Four bosons in a double well, in one dimension

Four bosons (ħ = m = 1) move in the continuum on the whole line, in the potential v(x) = −6 exp(−(x + 1)²) − 7 exp(−(x − 1)²). They have the Gaussian repulsion w(r) = 2 exp(−r²). E is the lowest level, and E′ the second level.

Bounds, including those on v, orbital energies and Onsager's cost, are rounded outwards (lower ones down, upper ones up). Gaps and the percentage recovered come from the printed numbers.

Cutting the line at ±7 with Neumann conditions can only lower E, and v ≥ −0.001 outside. With one, two, three or four particles out there, their repulsion dropped and the rest bounded as below, the energy is at least −14.459 − 0.001 = −14.460, −10.462 − 2 × 0.001 = −10.464, −5.705 − 3 × 0.001 = −5.708 or −4 × 0.001 = −0.004. So a lower bound for |x| < 7 holds on the whole line, up to −14.460.

Inside the cuts, orbitals 1 to 5 have energies of at least −5.705, −4.786, −3.107, −1.685, −0.406. Dropping w gives E ≥ −4 × 5.705 = −22.820.

Onsager: w is positive definite, so the four particles with countercharges 1.5 and 1.9 at −1 and 1 have energy ≥ 0, self-terms included. In place of their repulsion, v gains 1.5w(|x + 1|) + 1.9w(|x − 1|), at a cost of ½(4 + 1.5² + 1.9²)w(0) + 2.85w(2) ≤ 9.965. The new levels inside the cuts give E ≥ −4 × 2.514 − 9.965 = −20.021, recovering 54% of w's effect (about 5.21).

A preliminary trial state gives E ≤ −17.61. Bazley's inequality w ≥ P[P(w + c)⁻¹P]⁻¹P − c holds for any projection P and shift c > 0. If P keeps the orbital products with energy under the cutoff −17.61 + 6c, all others stay at or above −17.61, and a finite matrix gives the bound. Projected singly, the pairs in the orbitals (1,1,1,1), even or odd under exchange, would trade means for harmonic means:
pair | number | ⟨w⟩ | 1/⟨1/(w + 0.15)⟩ − 0.15
(1,1) even | 6 | 1.313 | 0.740
First order is about −22.820 + 6 × 1.313 ≈ −14.942. The cutoff −16.71 keeps 17 states and gives −17.958. The best trial state's main configurations in the first eight orbitals have these uncertified weights.
orbitals | energy | in that matrix's lowest state | in the best trial state
(1,1,1,2) | −3 × 5.705 − 4.786 = −21.901 | 0.5485 | 0.5432
(1,1,1,1) | −4 × 5.705 = −22.820 | 0.1719 | 0.2132
(1,1,1,3) | −3 × 5.705 − 3.107 = −20.222 | 0.0973 | 0.0852
(1,2,2,2) | −5.705 − 3 × 4.786 = −20.063 | 0.0816 | 0.0699
(1,1,2,3) | −2 × 5.705 − 4.786 − 3.107 = −19.303 | 0.0602 | 0.0437
(1,1,2,2) | −2 × 5.705 − 2 × 4.786 = −20.982 | 0.0297 | 0.0246
(1,1,2,5) | −2 × 5.705 − 4.786 − 0.406 = −16.602 | left out | 0.0038
all others | – | 0.0108 | 0.0164

Rayleigh–Ritz with walls at ±7 gives upper bounds, and gaps are relative to w's effect, 5.21.
c | cutoff | Neumann states | lower | upper | gap | time
0.15 | −16.71 | 17 | −17.96 | −17.55 | 7.9% | 0.10 s
0.5 | −14.61 | 43 | −17.675 | −17.606 | 1.3% | 0.13 s
1 | −11.61 | 117 | −17.627 | −17.612 | 0.29% | 0.19 s
2 | −5.61 | 631 | −17.61569 | −17.61475 | 0.018% | 0.57 s
So −17.61569 ≤ E ≤ −17.61475. Removing particles in turn leaves three particles in [−14.45688, −14.45673], costing 3.15787 to 3.15896, then two particles in [−10.46160, −10.46159], costing 3.99513 to 3.99529, then one particle in [−5.70424, −5.70423], costing 4.75735 to 4.75737.

The same method encloses the other states.
state | bound without w (inside the cuts) | main orbitals and weight | lower | upper | minus E
second level | −21.901 | (1,1,2,2), 62% | −16.4979 | −16.4967 | [1.11685, 1.11899]
third level | −20.982 | (1,2,2,2), 45% | −15.3760 | −15.3748 | [2.23875, 2.24089]

Other repulsions give:
w | E | E′ − E
0.2 exp(−r²) | [−22.06581, −22.06569] | [0.80248, 0.80272]
0.5 exp(−r²) | [−21.09525, −21.09494] | [0.82163, 0.82235]
exp(−r²) | [−19.78123, −19.78068] | [0.97566, 0.97702]
3 exp(−r²) | [−15.7510, −15.7472] | [1.3143, 1.3218]